Stability against breakup of charges (−1, −1, −1, +2, +1) of masses (1.5, 1.5, 1.5, 1, 1)

Five point charges move in continuous three-dimensional space, with H = Σ pᵢ²/2mᵢ + Σᵢ<ⱼ qᵢqⱼ/rᵢⱼ and ħ = 1. Particles 1 to 5 have charges −1, −1, −1, +2, +1 and masses 1.5, 1.5, 1.5, 1, 1. E is the bottom of the spectrum, at zero total momentum. No exclusion principle is imposed, as if identical particles were bosons or all had different internal states. Labels such as 14 name groups of particles. Is there a bound state, and by how much?

All bounds are rounded outwards (lower ones down, upper ones up), with T and the required −V rounded up. Percentages come from the printed numbers and, except the first trial function's, are rounded down.

By the HVZ theorem the continuum starts at the lowest breakup into two fragments. A trial energy proves binding only against lower bounds on those. A fragment with no attraction counts as 0, and a pair with attraction −g/r and ν = 1/mᵢ + 1/mⱼ has −g²/(2ν). Triples are bounded below by a verified local energy (Barta) or by their pairs, and quadruples by a splitting into triples. Upper bounds come from Gaussians or from their own breakups. Rounded outwards:
14, 24, 34: g = 2, ν = 5/3, energy −1.2
15, 25, 35: g = 1, ν = 5/3, energy −0.3
124, 134, 234: [−1.79328, −1.79054], at least 49% below its pair 14
125, 135, 235: [−0.31745, −0.31588], at least 5.2% below its pair 15
145, 245, 345: [−1.20162, −1.20000], not shown to be below its pair 14
1234: [−1.99472, −1.87470]
1235: [−0.45313, −0.31588]
1245, 1345, 2345: [−1.84910, −1.79054]

The breakups, up to symmetry, are:
fragments | their charges | energy
124 + 35 | 0, 0 | [−2.09328, −2.09054]
1234 + 5 | −1, +1 | [−1.99472, −1.87470]
1245 + 3 | +1, −1 | [−1.84910, −1.79054]
125 + 34 | −1, +1 | [−1.51745, −1.51588]
145 + 23 | +2, −2 | [−1.20162, −1.20000]
1235 + 4 | −2, +2 | [−0.45313, −0.31588]
123 + 45 | −3, +3 | 0
The lowest is 124 + 35.

A first trial function is exp(−Σ aᵢⱼrᵢⱼ²), with a₁₄ = a₂₄ = a₃₄ = 0.18, a₁₅ = a₂₅ = a₃₅ = 0.027 and the rest zero. Its kinetic energy is (3/2)Σaν ≈ (3/2)(3 × 0.18 × 5/3 + 3 × 0.027 × 5/3) ≈ 1.553. Each ⟨1/r⟩ is √(8/(πΩ)), where Ω is the pair's resistance in a network of conductances aᵢⱼ: Ω₁₂ = Ω₁₃ = Ω₂₃ = 9.662, Ω₁₄ = Ω₂₄ = Ω₃₄ = 5.072, Ω₁₅ = Ω₂₅ = Ω₃₅ = 15.57, Ω₄₅ = 14.20. The potential energy is 3 × 0.5134 − 6 × 0.7086 − 3 × 0.4044 + 2 × 0.4235 ≈ −3.078. The total, about −1.525, is 27% short of −2.09328.

Sums of such Gaussians, symmetrized and with every aᵢⱼ locally optimized as a random search adds terms, under a growing cap on their widths, give in ball arithmetic the upper bounds U. Margins are relative, and rounded down.
Gaussians | U | margin below −2.09328 | below −2.09054 (no proof) | seconds
1 | −1.899 | −9.29% | −9.17% | 0.03
4 | −2.123 | 1.41% | 1.55% | 0.2
12 | −2.181 | 4.19% | 4.32% | 0.8
35 | −2.19531 | 4.87% | 5.01% | 2.4
100 | −2.19795 | 5.00% | 5.13% | 8.2
300 | −2.19828 | 5.01% | 5.15% | 46

U first passes −2.09328 with four Gaussians. The system is bound, by at least 0.105. A separate splitting of H into triples gives E ≥ −2.6592, so the binding energy is at most 0.569.

In the last trial state (⟨1/r⟩ is rounded so as to raise the energy, and ⟨r⟩ is uncertified):
pairs | qᵢqⱼ | ⟨1/r⟩ | ⟨r⟩ | ⟨r⟩ of the pair alone
12, 13, 23 | +1 | 0.53210 | 2.51 | –
14, 24, 34 | −2 | 0.89144 | 1.83 | 1.25
15, 25, 35 | −1 | 0.48660 | 2.93 | 2.50
45 | +2 | 0.40781 | 3.12 | –
Its potential energy is thus V ≤ −4.3965, and its kinetic energy is found to be T ≤ 0.48246/m₁ + 0.48246/m₂ + 0.48246/m₃ + 1.0335/m₄ + 0.19990/m₅. For other masses the same state, best dilated, gives E ≤ −V²/(4T). That proves binding if it's below each breakup whose fragments don't have opposite charges, since a 1/r tail binds any that do. For a fragment of three or more, lighter particles keep the lower bound, and ones f times as heavy at worst multiply it by f. For example:
change | T | E ≤ | those breakups ≥ | verdict
m₁ × 0.8 | 2.2788 | −2.1205 | −2.0933 (124 + 35) | bound
m₁ × 1.25 | 2.1340 | −2.2644 | −2.5416 (124 + 35) | undecided
m₄ × 0.8 | 2.4567 | −1.9669 | −2.0933 (124 + 35) | undecided
m₄ × 1.25 | 1.9917 | −2.4262 | −2.5416 (124 + 35) | undecided
m₅ × 0.8 | 2.2483 | −2.1493 | −2.0542 (124 + 35) | bound
m₅ × 1.25 | 2.1584 | −2.2388 | −2.1342 (124 + 35) | bound
m₁, m₂ and m₃ × 0.8 | 2.4396 | −1.9807 | −2.0661 (124 + 35) | undecided
m₁, m₂ and m₃ × 1.25 | 2.0054 | −2.4096 | −2.5677 (124 + 35) | undecided
At the original masses it's enough that −V ≥ 4.2904 > √(4 × 2.1984 × 2.09328). The repulsions add up to at most 2.412 and can only raise thresholds, so they could all be 4.3% stronger.